Bounds from closed walks for the Hubbard model on a two-dimensional net with 10-rings and four sites per cell at n = 1

Spin-½ electrons move on an infinite two-dimensional lattice with sites A, B, C and D in each cell. Each cell's bonds, with the far end's cell offset in brackets, are of two types:
  α: A–D, B–C, B–D, A–C(0,1)
  β: A–B(1,0)
Coordination numbers are 3 for A and B, and 2 for C and D.

  H = −Σ_bonds t T_ij + Σ_sites U d_i,

with T_ij = Σ_σ (c†_iσ c_jσ + h.c.), n_i = n_i↑ + n_i↓ and d_i = n_i↑ n_i↓. Here t = 1 and U = 3. There is n = 1 electron per site, and e is the ground-state energy per site. What do closed walks prove about e and ⟨d⟩?

Bounds are rounded outwards (lower ones down, upper ones up). Gaps come from the printed bounds, as does the percentage after “at least”, which is rounded down.

The Langer–Mattis bound. The lattice is bipartite, so averaging over particle–hole conjugation makes every ⟨n_iσ⟩ = ½. Then b_iσ = (2n_i,−σ − 1)c_iσ has {b, b†} = 1 and ⟨{c, b†}⟩ = 0, so c and b obey Pauli's principle as two orbitals would. Since d = (c†b + b†c)/4 + n_σ/2, H is quadratic in them apart from U/4 per site, and a level ε of the hopping matrix gives the block [[ε, 0.375], [0.375, 0]] for each spin. Filling the negative levels gives
  e ≥ 0.75 − avg √(ε² + 0.5625),
where avg is the mean over that matrix's spectrum. The Fermi sea in a staggered magnetic field ±Δ has ⟨d_i⟩ = ¼ − m_i², m_i being its staggered shift of ⟨n_i↑⟩. With |U|m² ≥ 2Δm − Δ²/|U|,
  e ≤ 0.75 + Δ²/3 − avg √(ε² + Δ²).

At wave vector k the levels solve ε⁴ − 5ε² + (2 cos k₁ + 2 cos(k₁ − k₂))ε + 2 − 2 cos k₂ = 0. Let w count the walks of j steps to each site. Then Σw², averaged over the start, is M_2j = avg ε^2j.
  From A (and likewise B), by j:
    1: 1 on D, C(0,1), B(1,0). Σw² = 3.
    2: 3 on A; 1 on B, B(0,1), C(1,0), D(1,0). Σw² = 13.
    3: 5 on B(1,0); 4 on D, C(0,1); 1 on A(−1,0), A(−1,1), C, D(0,1), A(1,−1), A(1,0). Σw² = 63.
    4: 13 on A; 6 on B, B(0,1), C(1,0), D(1,0); 1 on D(−1,0), C(−1,1), D(−1,1), C(−1,2), A(0,−1), A(0,1), D(1,−1), C(1,1), B(2,−1), B(2,0). Σw² = 323.
    5: 25 on B(1,0); 19 on D, C(0,1); 8 on A(−1,0), A(−1,1), A(1,−1), A(1,0); 7 on C, D(0,1); 2 on B(−1,1), B(1,−1), B(1,1); 1 on B(−1,0), B(−1,2), D(0,−1), C(0,2), C(2,−1), D(2,−1), C(2,0), D(2,0). Σw² = 1721.
    6: 63 on A; 34 on B, B(0,1); 33 on C(1,0), D(1,0); 10 on 8 sites; 9 on D(−1,0), C(−1,2); 2 on 4 sites; 1 on 8 sites. Σw² = 9445.
  From C (and likewise D), by j:
    1: 1 on A(0,−1), B. Σw² = 2.
    2: 2 on C; 1 on A(−1,0), D(0,−1), D, B(1,−1). Σw² = 8.
    3: 4 on A(0,−1), B; 1 on D(−1,0), C(−1,1), B(0,−1), A, C(1,−1), D(1,−1). Σw² = 38.
    4: 8 on C; 6 on A(−1,0), B(1,−1); 5 on D(0,−1), D; 1 on A(−1,−1), B(−1,0), B(−1,1), C(0,−1), C(0,1), A(1,−2), A(1,−1), B(1,0). Σw² = 194.
    5: 19 on A(0,−1), B; 7 on D(−1,0), C(−1,1), B(0,−1), A, C(1,−1), D(1,−1); 2 on C(−1,0), C(1,0); 1 on A(−2,0), A(−2,1), D(−1,−1), D(−1,1), A(0,−2), B(0,1), D(1,−2), D(1,0), B(2,−2), B(2,−1). Σw² = 1034.
    6: 38 on C; 33 on A(−1,0), B(1,−1); 26 on D(0,−1), D; 10 on 4 sites; 9 on B(−1,1), A(1,−2); 8 on C(0,−1), C(0,1); 2 on A(−1,1), B(1,−2); 1 on 12 sites. Σw² = 5684.
So M_2 = (2 × 3 + 2 × 2)/4 = 2.5, M_4 = (2 × 13 + 2 × 8)/4 = 10.5, M_6 = (2 × 63 + 2 × 38)/4 = 50.5, M_8 = (2 × 323 + 2 × 194)/4 = 258.5, M_10 = 1377.5 and M_12 = 7564.5.

In x = ε², the square root has negative even derivatives and positive odd ones. So Gauss's quadrature overestimates its mean, and Radau's, with an extra node at x = 0, underestimates it.
  One Gauss node, at M_2: e ≥ 0.75 − √(2.5 + 0.5625) ≥ −1.0000.
  One Radau node, at M_4/M_2 = 4.2 with weight M_2²/M_4 = 25/42, and Δ = 1: 0.75 + 1/3 − (17/42) × 1 − (25/42)√(4.2 + 1) gives e ≤ −0.6787.
More nodes are zeros of the orthogonal polynomials P_(j+1) = εP_j − a_j P_(j−1), with a_j = 2.5, 1.7, 128/85, 105/68, 2.125, 81/56. Each sum is of weight × square root, and its bound is certified from unrounded values.
  Gauss, to M_6: 17x² − 97x + 64 = 0 at 0.76139 and 4.94449; 0.58437 × 1.15060 + 0.41563 × 2.34670 ≈ 1.64774, so e ≥ −0.8978.
  Radau, to M_8, Δ = 0.91: 4x² − 29x + 41 = 0 at 1.92482 and 5.32518; 0.25610 × 0.91000 + 0.42978 × 1.65919 + 0.31412 × 2.48058 ≈ 1.72534, so e ≤ −0.6993.
  Gauss, to M_10: 8x³ − 75x² + 179x − 64 = 0 at 0.43220, 3.25341 and 5.68939; 0.44856 × 0.99735 + 0.34122 × 1.95344 + 0.21022 × 2.50038 ≈ 1.63955, so e ≥ −0.8896.
  Radau, to M_12, Δ = 0.88: 224x³ − 2424x² + 7361x − 5113 = 0 at 0.98505, 3.91006 and 5.92631; 0.16634 × 0.88000 + 0.36164 × 1.32644 + 0.32416 × 2.16436 + 0.14786 × 2.58857 ≈ 1.71042, so e ≤ −0.7022.
Walks of 16 steps give −0.8881 ≤ e ≤ −0.7026, and of 24 or 32 steps give −0.8876 ≤ e ≤ −0.7026, in <0.1 s. By Radau's rule the lower formula is at most −0.8875.

Anderson's bound instead spreads one cell of H − μN over equivalent terms of an operator h on the sites A00 B00 D00 B01 C01 B10, numbered from 1, and takes its lowest level over all particle numbers. Sites are named by position, so B10 is site B of cell (1,0). The best weights, at μ = 1.5, round to
  h = −3.49(T_13 + T_15)/2 − 0.51(T_23 + T_45)/2 − T_16 + 5.96 d_1 − 0.43(d_2 + d_4)/2 + 0.47 d_6 + 6(d_3 + d_5)/2 − 2.98 n_1 + 0.21(n_2 + n_4)/2 − 0.23 n_6 − 3(n_3 + n_5)/2.
With 0, 1, 2, … electrons the lowest levels are about 0.00, −4.96, −8.28, −9.30, −9.58, −9.627, −9.637, −9.631, −9.58, −9.30, −8.28, −4.96, 0.00. The proved minimum gives e ≥ [−9.6370 + 1.5 × 4]/4 ≥ −0.9093.
Below, U varies, and the best bounds' gap is relative to |upper bound|.
U | Langer–Mattis | cluster | upper bound | gap
0.75 | −1.2259 | −1.3259 | −1.1971 | 2.4%
1.5 | −1.0924 | −1.1703 | −1.0139 | 7.7%
3 | −0.8876 | −0.9093 | −0.7026 | 26%
6 | −0.6274 | −0.5646 | −0.3977 | 42%
12 | −0.3778 | −0.2888 | −0.2058 | 40%
The cluster is better at U = 6 and 12. At large U the two formulas tend to −5/|U| and −2.5/|U|.

At U = 3, a matrix-product state of bond dimension 120 on independent strips improves the upper bound to −0.7170, so at least 7% of the gap between the two 32-step bounds lies on the upper side. Thus −0.8876 ≤ e ≤ −0.7170. The lower bound comes from walks of 32 steps, by a separate certificate that is not shown. Since e is concave in U with slope ⟨d⟩, the chord to U = 6 gives ⟨d⟩ ≥ (−0.5646 + 0.7170)/3 ≥ 0.050, and that to U = 0 gives ⟨d⟩ ≤ (−0.7170 + 1.3923)/3 ≤ 0.226. The bound −1.3923 at U = 0 is from the same Gauss rule. Uncertified, the lower formula's slope is 0.115, and the best trial state has 0.135.